Rydberg blockade on a ring of 25, at detuning Δ = 0

25 atoms are numbered around a ring, and first and second neighbours are blockaded. No such pair may be doubly excited. In units of half the Rabi frequency, H = −Σ σˣᵢ − Δk on the allowed configurations, where k counts excited atoms and Δ = 0. Bound the lowest energy E₀.

Bounds, including those on Hψ/ψ, ⟨k⟩ and the cliques' levels, are rounded outwards (lower ones down, upper ones up). Widths come from the printed bounds.

Keeping the blockade only inside the cliques {1,24,25}, {2}, {3,4,5}, {6,7,8}, {9,10,11}, {12,13,14}, {15,16,17}, {18,19,20}, {21,22,23} enlarges the space, which can only lower the energy. Each clique is then a superatom whose drive grows as √size, with lowest level −√3 > −1.733 and −√1 = −1, so E₀ ≥ −8×1.733 − 1 = −14.864.

Off-diagonal elements are ≤ 0, so E₀ ≥ min Hψ/ψ for any ψ > 0 (Barta). The N(k) configurations with k excitations leave at most F(k) atoms free to be excited. Take ψ = 0.57ᵏ. Then Hψ/ψ (last column) is lowest for an excited set that leaves the most free:
k | N | such a set | its free atoms | F | −k/0.57 − 0.57F ≥
0 | 1 | {} | {1…25} | 25 | −14.25
1 | 25 | {1} | {4…23} | 20 | −13.16
2 | 250 | {1,4} | {7…23} | 17 | −13.2
3 | 1275 | {1,4,7} | {10…23} | 14 | −13.25
4 | 3500 | {1,4,7,10} | {13…23} | 11 | −13.29
5 | 5005 | {1,4,7,10,13} | {16…23} | 8 | −13.34
6 | 3300 | {1,4,7,10,13,16} | {19…23} | 5 | −13.38
7 | 750 | {1,4,7,10,13,16,19} | {22,23} | 2 | −13.43
8 | 25 | {1,4,7,10,13,16,19,22} | {} | 0 | −14.04
So this ψ gives E₀ ≥ −14.25. From above, ψ = 0.5ᵏ weights the rows by N×0.25ᵏ ≈ 1, 6.25, 15.6, 19.9, 13.7, 4.89, 0.806, 0.0458, 0.000381. The unrounded weights give ⟨k⟩ ≥ 2.918, so E₀ ≤ −(2/0.5)⟨k⟩ ≤ −11.67.

Now let ψ be any function of k. Barta gives E₀ ≥ −13.29 if every ratio r(k) = ψ(k+1)/ψ(k) has F(k)r(k) ≤ 13.29 − k/r(k−1). Rounding each down:
  r(0) = 13.29/25 → 0.5316
  r(1) = (13.29 − 1/0.5316)/20 → 0.5704
  r(2) = (13.29 − 2/0.5704)/17 → 0.5755
  r(3) = (13.29 − 3/0.5755)/14 → 0.5769
  r(4) = (13.29 − 4/0.5769)/11 → 0.5778
  r(5) = (13.29 − 5/0.5778)/8 → 0.5795
  r(6) = (13.29 − 6/0.5795)/5 → 0.5872
  r(7) = (13.29 − 7/0.5872)/2 → 0.6845
and finally 13.29 − 8/0.6845 ≈ 1.6 ≥ 0. This is a tridiagonal eigenproblem with squared off-diagonals (k+1)F(k) = 25, 40, 51, 56, 55, 48, 35, 16. Rayleigh's upper bound replaces F(k) by its mean (k+1)N(k+1)/N(k), giving 25, 2²×250/25 ≈ 40.0, 3²×1275/250 ≈ 45.9, 4²×3500/1275 ≈ 43.9, 5²×5005/3500 ≈ 35.8, 6²×3300/5005 ≈ 23.7, 7²×750/3300 ≈ 11.1, 8²×25/750 ≈ 2.13.

Barta's and Rayleigh's bounds, each optimized separately, with parameters counted after symmetry and widths relative to the 11.7368 that driving provably gains:
  ψ(k), from the two tridiagonal eigenvalues (8 parameters): [−13.2860, −11.6826], 14%
  × a factor per free atom (9 parameters, 0.1 s): [−11.9373, −11.7329], 1.7%
  × pair factors at distance 2 in the blockade graph (10 parameters, 0.1 s): [−11.8458, −11.7339], 0.95%
  eigenvector (all 14,131 configurations): [−11.7369, −11.7368]

Elsewhere ψ(k) gives [−5.11, −5.01] at Δ = −4, [−23.07, −19.52] at Δ = 2 and [−160.81, −160.10] at Δ = 20. For large Δ the ends approach −8Δ − 16/Δ and −8Δ − 2.13/Δ.